Relaxation rate of the East model with a softened constraint

In equilibrium the sites of an infinite chain independently hold 0 or 1, with probabilities 1/2 and 1/2. Site i is redrawn at rate 1 if site i + 1 is 1, and at rate 1/100 otherwise. Bound the generator's gap Δ.

All bounds are rounded outwards (lower ones down, upper ones up). The percentage width comes from the printed bounds, as does the percentage after “at least”, which is rounded down.

Minus the generator is H = Σhᵢ, where hᵢ = g(1 − average over site i), and the rate g depends on the context, which is written with a dot for that site. Comparison with independent sites gives Δ ≥ 1/100.

On 2 free sites (in parentheses) between fixed ones, the nonzero blocks of H are
(00,01,10,11)0: [[2,−1,−1,0], [−1,101,0,−100], [−1,0,2,−1], [0,−100,−1,101]]/200, characteristic polynomial x(100x − 1)(20000x² − 20400x + 301), eigenvalues 0, 1/100, 0.0150, 1.01
(00,01,10,11)1: [[101,−100,−1,0], [−100,200,0,−100], [−1,0,101,−100], [0,−100,−100,200]]/200, characteristic polynomial x(x − 1)(200x² − 402x + 103), eigenvalues 0, 0.301, 1, 1.71

On 3 free sites, the nonzero blocks of H are
(000,001,010,011,100,101,110,111)0: [[3,−1,−1,0,−1,0,0,0], [−1,102,0,−100,0,−1,0,0], [−1,0,102,−1,0,0,−100,0], [0,−100,−1,201,0,0,0,−100], [−1,0,0,0,3,−1,−1,0], [0,−1,0,0,−1,102,0,−100], [0,0,−100,0,−1,0,102,−1], [0,0,0,−100,0,−100,−1,201]]/200, eigenvalues 0, 1/100, 0.0150, 0.0199, 0.306, …
(000,001,010,011,100,101,110,111)1: [[102,−100,−1,0,−1,0,0,0], [−100,201,0,−100,0,−1,0,0], [−1,0,201,−100,0,0,−100,0], [0,−100,−100,300,0,0,0,−100], [−1,0,0,0,102,−100,−1,0], [0,−1,0,0,−100,201,0,−100], [0,0,−100,0,−1,0,201,−100], [0,0,0,−100,0,−100,−100,300]]/200, characteristic polynomial x(x − 1)(100x − 101)(200x² − 402x + 103)(20000x³ − 80400x² + 81301x − 10902), eigenvalues 0, 0.158, 0.301, 1, 101/100, …

A short certificate, checked exactly, is M = 0.268{h₁,h₂} + 0.52{h₂,h₃} + 0.212{h₃,h₄} + 0.5{h₁,h₃} + 0.5{h₂,h₄} + {h₁,h₄} + ΣᵢΣ_P aᵢ(P) g(P) Pᵢ ≥ 0, where h = Σg(P) P, with one projector P for each context:
context | g | a₁, a₂, a₃, a₄ | g − Σa
·0 | 1/100 | −0.003, −0.007, −0.001, 0.001 | 0.02
·1 | 1 | 0.127, 0.405, 0.37, 0.078 | 0.02
The anticommutators have total weight 1 at each distance up to 3, as in H², and farther terms commute and have products ≥ 0. So the translates of M add up to at most H² − 0.02H, and Δ ≥ 0.02.

Upper bounds. A test function Σₓe^(ikx)uₓ gives Δ ≤ f/S, its Dirichlet form over its variance, per site. Below, [w] is 1 where the string w occurs and 0 elsewhere. For u = [000000] at k = 0, f sums probability × rate × |change|² over one direction of each move that contributes: 00000(1→0)00000 1/2048 × 1/200 × 36; 00000(1→0)00001 1/2048 × 1/200 × 25; 00000(1→0)0001 1/1024 × 1/200 × 16; 00000(1→0)001 1/512 × 1/200 × 9; 00000(1→0)01 1/256 × 1/200 × 4; 00000(1→0)1 1/128 × 1/2 × 1; 10000(1→0)00000 1/2048 × 1/200 × 25; 10000(1→0)00001 1/2048 × 1/200 × 16; 10000(1→0)0001 1/1024 × 1/200 × 9; 10000(1→0)001 1/512 × 1/200 × 4; 10000(1→0)01 1/256 × 1/200 × 1; 1000(1→0)00000 1/1024 × 1/200 × 16; 1000(1→0)00001 1/1024 × 1/200 × 9; 1000(1→0)0001 1/512 × 1/200 × 4; 1000(1→0)001 1/256 × 1/200 × 1; 100(1→0)00000 1/512 × 1/200 × 9; 100(1→0)00001 1/512 × 1/200 × 4; 100(1→0)0001 1/256 × 1/200 × 1; 10(1→0)00000 1/256 × 1/200 × 4; 10(1→0)00001 1/256 × 1/200 × 1; 1(1→0)00000 1/128 × 1/200 × 1. S is the Fourier sum of the covariances at all distances. The best few distinct bounds from each length of string, with k the best multiple of π/2 or π/3 for each u:
u | mean | covariance at distance 0, 1, … | k | S | f | Δ ≤
[0] | 1/2 | 1/4 | 0 | 1/4 | 101/800 | 101/200
[00] | 1/4 | 3/16, 1/16 | 0 | 5/16 | 21/320 | 21/100
[01] | 1/4 | 3/16, −1/16 | π | 5/16 | 501/1600 | 501/500
[000] | 1/8 | 7/64, 3/64, 1/64 | 0 | 15/64 | 11/320 | 11/75
[100] | 1/8 | 7/64, −1/64, −1/64 | π/2 | 9/64 | 53/1600 | 53/225
[0000] | 1/16 | 15/256, 7/256, 3/256, 1/256 | 0 | 37/256 | 231/12800 | 0.125
[00000] | 1/32 | 31/1024, 15/1024, 7/1024, 3/1024, … | 0 | 83/1024 | 97/10240 | 97/830
[000000] | 1/64 | 63/4096, 31/4096, 15/4096, 7/4096, … | 0 | 177/4096 | 0.004966 | 0.115
Optimizing u on 2, 3, 7, 9 sites (2, 4, 64, 256 parameters, 0.7 s) gives Δ ≤ 0.202, 0.132, 0.0782, 0.0743.

Lower bounds. Let εₘ be the least nonzero level of m consecutive terms with the worst fixed boundary. Terms more than 1 apart commute, so their products are ≥ 0, and ‖h‖ ≤ 1. Squaring the block and adding its translates, as Knabe did, then gives Δ ≥ (mεₘ − 1)/(m − 1), which no length below makes positive. More flexibly, a semidefinite program makes Σᵢⱼhᵢhⱼ/(m − |i − j|) − γΣhᵢ/m + Y⊗1 − 1⊗Y ≥ 0 on the block, where Y acts on the excited states of m − 1 terms, within each class of strings that they connect. Over all translates Y cancels and only distant products are missing, so H² ≥ γH and Δ ≥ γ.
m | largest matrix | εₘ ≥ | that boundary | unknowns in Y | γ | seconds
2 | 4 | 1/100 | …0 | 2 | fails (≈ −0.36) | 0.01
3 | 8 | 1/100 | …0 | 12 | 0.000854 | 0.02
4 | 16 | 1/100 | …0 | 56 | 0.0315 | 0.03
5 | 32 | 1/100 | …0 | 240 | 0.0422 | 0.08
6 | 64 | 1/100 | …0 | 992 | 0.0514 | 0.7
7 | 128 | 0.0099999 | …0 | 4032 | 0.0598 | 17
8 | 256 | 0.0099999 | …0 | – | not run | 0.08
9 | 512 | 0.0099999 | …0 | – | not run | 0.5

What mattered at m = 6. Each version of that inequality is limited by a worst block state (uncertified), whose products at distance 0, 1, … add up to about the best γ, in units of its energy. With Y = 0 it has ≈0, 22, 30, 25, 17, 6% of its energy on successive terms, whereas Y forces equal shares.
version | % of its energy in the leading contexts | products by distance | γ
Y = 0 | ·1: 83, ·0: 17 | 0.828, −0.959, 0.093, 0.013, 0.004, ≈0 | none
no products beyond distance 1 | ·1: 70, ·0: 30 | 0.700, −0.780 | none
full | ·0: 88, ·1: 12 | 0.1333, −0.1261, 0.0186, 0.0095, 0.0085, 0.0076 | 0.0514

So 0.0598 ≤ Δ ≤ 0.0743, a width of 20% of the upper bound. The level ε₉ ≤ 0.0100001, with ≈0, ≈0, ≈0, ≈0, ≈0, ≈0, ≈0, ≈0, 100% of its energy on successive terms, lies at least 83% below Δ: the ends put it inside the bulk gap.